Bazley against Temple for masses 2, 1 and 10 and charges −3/4, −1 and 2

In the 3D continuum (ħ = 1), three particles with masses 2, 1 and 10 and charges −3/4, −1 and 2 have
H = p₁²/4 + p₂²/2 + p₃²/20 + 3/(4r₁₂) − 3/(2r₁₃) − 2/r₂₃.
E is the bottom of the spectrum at zero total momentum.

Final and intermediate bounds are rounded outwards (lower ones down, upper ones up), with the masses around a fixed centre rounded up. Gaps come from the printed bounds.

1. Bazley's projection. Since p₃² = (p₁ + p₂)² = p₁²/3 − p₂²/2 + (3/2)((2/3)p₁ + p₂)², the kinetic energy is at least that of masses 15/8 and 1.06 around a fixed centre. Without 3/(4r₁₂) the ground state is exp(−45r₁₃/16 − 2.12r₂₃), at −135/64 − 2.12 = −4.229375, and the next level is 405/256 higher. That alone gives E ≥ −4.2294. The bare ground state has ⟨r₁₂⟩ = 3/(45/8) + 3/4.24 − (3·(45/16)² + 7·(45/16)·2.12 + 3·2.12²)/(2·4.9325³) ≤ 0.9120, so by Cauchy–Schwarz 3/(4r₁₂) is at least (3/4)/0.9120 times its projector. That lifts this one state and leaves the next level where it is.
E ≥ −4.229375 + min((3/4)/0.9120, 405/256) ≥ −3.4071. It also shows that H's second level is at least −2.6474.

2. Screened exponents. For ψ = exp(−2.3r₁₃ − 1.5r₂₃),
Hψ/ψ = −2.8245 − 0.12/r₁₃ − 0.35/r₂₃ + 3/(4r₁₂) − 0.345·cos θ, with θ the angle at 3.
1/r₁₃ has mean and standard deviation 2.3, and 1/r₂₃ has 1.5; cos θ has mean 0 and variance 1/3. These are independent. Particle 2's cloud has the potential 1/r − (1.5 + 1/r)e^(−3r), and ⟨1/r₁₂²⟩ = ∫k dk/((1 + k²/21.16)(1 + k²/9))².
⟨1/r₁₂⟩ = 2.3·1.5·(2.3² + 3·2.3·1.5 + 1.5²)/3.8³ ≈ 1.124809
⟨1/r₁₂²⟩ = 2·3.45²·7.54/3.04² − 8·3.45⁴·ln(2.3/1.5)/3.04³ ≈ 2.178452, so Var(1/r₁₂) ≈ 0.91326
⟨1/(r₁₂r₁₃)⟩ = 2.3²·1.5·5.3/3.8² ≈ 2.912431, so their covariance is about 0.32537
⟨1/(r₁₂r₂₃)⟩ = 1.5²·2.3·6.1/3.8² ≈ 2.186115, so their covariance is about 0.49890
⟨cos θ/r₁₂⟩ = 3.45²/3.8³ ≈ 0.21691
H's mean is −2.8245 − 0.12·2.3 − 0.35·1.5 + (3/4)·1.124809, between −2.7819 and −2.7818, so E ≤ −2.7818. Its variance, about (0.12·2.3)² + (0.35·1.5)² + 0.345²/3 + (9/16)·0.91326 − 0.18·0.32537 − 0.525·0.49890 − 0.5175·0.21691, is at most 0.4725.
Temple's inequality, mean − variance/(second level − mean), gives E ≥ −2.7819 − 0.4725/(2.7818 − 2.6474) ≥ −6.2976.

3. Retuned exponents, aimed at Temple's bound. For ψ = exp(−2.36r₁₃ − 1.56r₂₃),
Hψ/ψ = −3.00936 − 0.084/r₁₃ − 0.284/r₂₃ + 3/(4r₁₂) − 0.36816·cos θ.
1/r₁₃ has mean and standard deviation 2.36, and 1/r₂₃ has 1.56.
⟨1/r₁₂⟩ = 2.36·1.56·(2.36² + 3·2.36·1.56 + 1.56²)/3.92³ ≈ 1.16420
⟨1/r₁₂²⟩ = 2·3.6816²·8.0032/3.136² − 8·3.6816⁴·ln(2.36/1.56)/3.136³ ≈ 2.33246, so Var(1/r₁₂) ≈ 0.97710
⟨1/(r₁₂r₁₃)⟩ = 2.36²·1.56·5.48/3.92² ≈ 3.09854, so their covariance is about 0.35103
⟨1/(r₁₂r₂₃)⟩ = 1.56²·2.36·6.28/3.92² ≈ 2.34719, so their covariance is about 0.53104
⟨cos θ/r₁₂⟩ = 3.6816²/3.92³ ≈ 0.22502
H's mean is −3.00936 − 0.084·2.36 − 0.284·1.56 + (3/4)·1.16420, between −2.7775 and −2.7774, so E ≤ −2.7774. Its variance, about (0.084·2.36)² + (0.284·1.56)² + 0.36816²/3 + (9/16)·0.97710 − 0.126·0.35103 − 0.426·0.53104 − 0.55224·0.22502, is at most 0.4357.
Temple's inequality gives E ≥ −2.7775 − 0.4357/(2.7774 − 2.6474) ≥ −6.1291.

Result: −3.4071 ≤ E ≤ −2.7818. Relative to the trial state's total binding, 2.7818, the gaps are 52.0% (no repulsion), 22.5% (Bazley), 126% (Temple, screened exponents) and 120% (Temple, retuned exponents). A large basis gives −2.8072 (uncertified), 0.5999 above the lower bound and 0.0254 below the upper. By Eckart's inequality, the ground state's weight in exp(−2.3r₁₃ − 1.5r₂₃) is at least (2.7818 − 2.6474)/(3.4071 − 2.6474) ≥ 0.17.